Sturmian bounds for H₁₅¹⁴⁺ as a centred heptagonal prism

Nucleus 1 (charge 1) is at (0,0,0); nuclei 2–8 (charge 1) are at height z = 2.4, 2.3 from the z axis, at azimuths 0°, 360/7°, …, 2160/7°; nuclei 9–15 (charge 1) are at height z = −2.4, 2.3 from the z axis, at azimuths 0°, 360/7°, …, 2160/7°. They are held fixed. An electron in ℝ³, at distances r₁, …, r₁₅ from them, has H = −½Δ − 1/r₁ − … − 1/r₁₅ in atomic units. We enclose its ground energy E.

Bounds are rounded outwards (lower ones down, upper ones up), and the ratios Mv/v up for E's lower bound and down for its upper one. Gaps and percentages of −E come from the printed bounds.

The point group D₇h makes the sites within {2–15} equivalent. The table gives the distances Rᵢⱼ, the potential of the other charges Zⱼ, and ⟨H⟩ (rounded up) in each nucleus's own 1s orbital. Distances, overlaps and matrices are shown rounded, but used unrounded.
site | to 1 | to 2–15 | Σ Zⱼ/Rᵢⱼ | 1s energy
1 | – | 3.32 (×14) | 4.21 | −4.68
2 | 3.32 | 1.996 (×2), 3.60 (×2), 4.48 (×2), 4.8, 5.20 (×2), 5.998 (×2), 6.57 (×2) | 3.54 | −3.97
Site 1 gives E ≤ −4.68, and merging all 15 units of charge gives E ≥ −112.5.

In the inner product of −½Δ + k²/2, k/rᵢ = Σₙ Pᵢₙ/n, where Pᵢₙ projects on the n² Sturmians of shell n about site i (hydrogen orbitals, all with exponent k). So H ≥ −k²/2 exactly when K = Σ ZᵢPᵢₙ/n is at most k (Birman–Schwinger). Past shell N, replacing 1/n by 1/(N+1) raises K and gives a lower bound on E, while replacing it by 0 gives an upper bound. As Σₙ Pᵢₙ = 1, either leaves a finite matrix.

For N = 1, K ≤ 7.5 + ½Σ ZᵢPᵢ₁, and that sum's nonzero eigenvalues are those of Mᵢⱼ = S(Rᵢⱼ)Zⱼ, with the overlap S(R) = (1+kR)e^(−kR). For a positive v, the top one lies between the least and greatest (Mv)ᵢ/vᵢ (Collatz–Wielandt). At k = 8.1, S(1.996) = 1.6×10⁻⁶ and the rest are under 0.0005. With v = 1 the greatest ratio is 1.001. So K ≤ 7.5 + 1.001/2 ≤ 8.1, and E ≥ −32.805.
For the upper bound, K ≥ Σ ZᵢPᵢ₁. At k = 1.5, S(1.996) = 0.200, S(3.32) = 0.041, S(3.60) = 0.029, S(4.48) = 0.0093, S(4.8) = 0.0061, S(5.20) = 0.0036, S(5.998) = 0.0012 and S(6.57) = 0.00057. Here are M, with its columns summed over equivalent sites, and a v:
M | 1 | 2–15 | v | Mv/v
1 | 1 | 0.573 | 1 | 1.572
2 | 0.041 | 1.494 | 1 | 1.534
So K reaches 1.534 ≥ 1.5, and E ≤ −1.125.

More shells, with k tuned, give these bounds in interval arithmetic. Only functions invariant under D₇h are needed, as the ground state is positive.
N | functions | tail 15/(N+1) | lower | upper | gap/(−E) | time
1 | 2 | 15/2 | −32.1 | −1.1 | 653% | 20 ms
2 | 6 | 5 | −16.1 | −1.6 | 306% | 20 ms
3 | 14 | 15/4 | −10.2 | −2.2 | 169% | 20 ms
4 | 26 | 3 | −7.31 | −2.85 | 94% | 20 ms
6 | 68 | 15/7 | −5.15 | −3.94 | 26% | 30 ms
8 | 141 | 5/3 | −4.80 | −4.63 | 3.6% | 50 ms
12 | 415 | 15/13 | −4.753 | −4.734 | 0.40% | 0.3 s
16 | 915 | 15/17 | −4.7486 | −4.7421 | 0.14% | 2.5 s
20 | 1711 | 5/7 | −4.7473 | −4.7440 | 0.070% | 8.2 s
From N = 12 to 20 the gap falls like N^−3.4. The upper bound passes site 1's −4.68 by N = 12. An uncertified Ritz calculation in 450 Gaussians gives −4.7455.

A cut only misprices the weight beyond it. Here, uncertified, are the N = 20 trial state's weights ⟨Pᵢₙ⟩ in percent, the Gaussians' ⟨1/rᵢ⟩ = −∂E/∂Zᵢ, and the same derivative of the N = 2 lower bound.
site | n=1 | 2 | 3 | 4 | 5 | 6 | 7 | 8 | n>8 | ⟨1/rᵢ⟩ | at N=2
1 | 27.1 | 30.5 | 19.8 | 11.8 | 6.7 | 2.9 | 0.8 | 0.1 | 0.3 | 0.917 | 1.89
2 | 0.5 | 1.6 | 4.3 | 9.8 | 17.7 | 24.0 | 21.6 | 11.8 | 8.7 | 0.308 | 2.16
So ⟨−½Δ⟩ ≈ −4.745 + 0.917 + 14×0.308 ≈ 0.48. Cutting only some sites from 12 shells to 2 drops the lower bound from −4.753 to −16.06 for {2–15} (238% of −E) and −4.825 for {1} (1.5%).

Multiplying every length by t, at N = 12, with the nuclear repulsion U ≥ 26.85/t:
t | E | gap/(−E) | E + U at least
0.25 | [−16.1089, −16.1035] | 0.034% | 91.2
0.5 | [−8.8450, −8.8374] | 0.086% | 44.8
0.75 | [−6.155, −6.142] | 0.21% | 29.6
1 | [−4.753, −4.734] | 0.40% | 22.0
1.25 | [−3.902, −3.871] | 0.80% | 17.5
1.5 | [−3.339, −3.290] | 1.5% | 14.5
2 | [−2.67, −2.55] | 4.7% | 10.7